Casimir bounds for Ni₄Cu as a square pyramid

Sites 1, 2, 3, 4 are Ni²⁺ (s = 1); site 5 is Cu²⁺ (s = 1/2). H = Σ J Sᵢ·Sⱼ over 8 bonds (model values, cm⁻¹):
J = 60 on 1–5, 2–5, 3–5, 4–5
J = −8 on 1–2, 1–4, 2–3, 3–4
Bound E₀, the lowest of its 162 energies, by splitting H into solvable pieces.

Bounds are rounded outwards (lower ones down, upper ones up). Gaps come from the printed bounds.

If H is a sum of pieces, E₀ is at least the sum of their lowest eigenvalues. S(A) sums the spins on the sites A, so S(A)² = Σ s(s+1) + 2Σ Sᵢ·Sⱼ. Two such spins of sizes a and b, coupled to c (written a ⊗ b → c), have S(A)·S(B) = [c(c+1) − a(a+1) − b(b+1)]/2. Images are under the 8 symmetries generated by (2 4) and (1 2)(3 4).

Minimizing each bond, E₀ ≥ −4×8×1×1 − 4×60×(1/2)×(1 + 1) = −272. That would need S₅·S(1,2,3,4) = −4×1 = −4, below its minimum −2.5.

A star is a site with some of its neighbours. A linear program shares the couplings among stars:
  60 S₅·S(1,2,3,4) ≥ −60×(1/2)×(4 + 1) = −150
  −8 S₁·S₂ ≥ −8×1×1 = −8; likewise S₁·S₄, S₂·S₃ and S₃·S₄
So E₀ ≥ −150 − 4×8 = −182.

Any state's mean energy bounds E₀ from above. A collinear state with 5 down satisfies every bond and gives −4×30 − 4×8 = −152. In a coupled state Sᵢ acts as gᵢS(A) (projection theorem), with g = 1 at first. Joining A to B adds the energy K times the product S(A)·S(B), where K = Σ J gᵢgⱼ over the bonds between them:
  Align S(1,2,3,4) to 4: g = 1/4, inner bonds −4×8×1 = −32.
  S(1,2,3,4) with S₅, 4 ⊗ 1/2 → 7/2: product (15.75 − 20 − 0.75)/2 = −2.5, K = 4×60×(1/4) = 60, energy −150.
So E₀ ≤ −32 − 150 = −182, with S = 7/2.

method | certified E₀ | relative gap to −182.00
8 bonds | ≥ −272.00 | 49%
+ 27 stars | ≥ −182.00 | 0
SDP, ⟨O†O⟩ ≥ 0 for O linear in the spins (3 moments, <0.1 s) | ≥ −357.94 | 96.7%
SDP, O quadratic (13 moments, <0.1 s) | ≥ −182.0001 | <0.001%
collinear | ≤ −152.00 | 16%
coupled | ≤ −182.00 | 0

The bounds meet: E₀ = −182 cm⁻¹ exactly, and the coupled state minimizes every piece of the last split at once.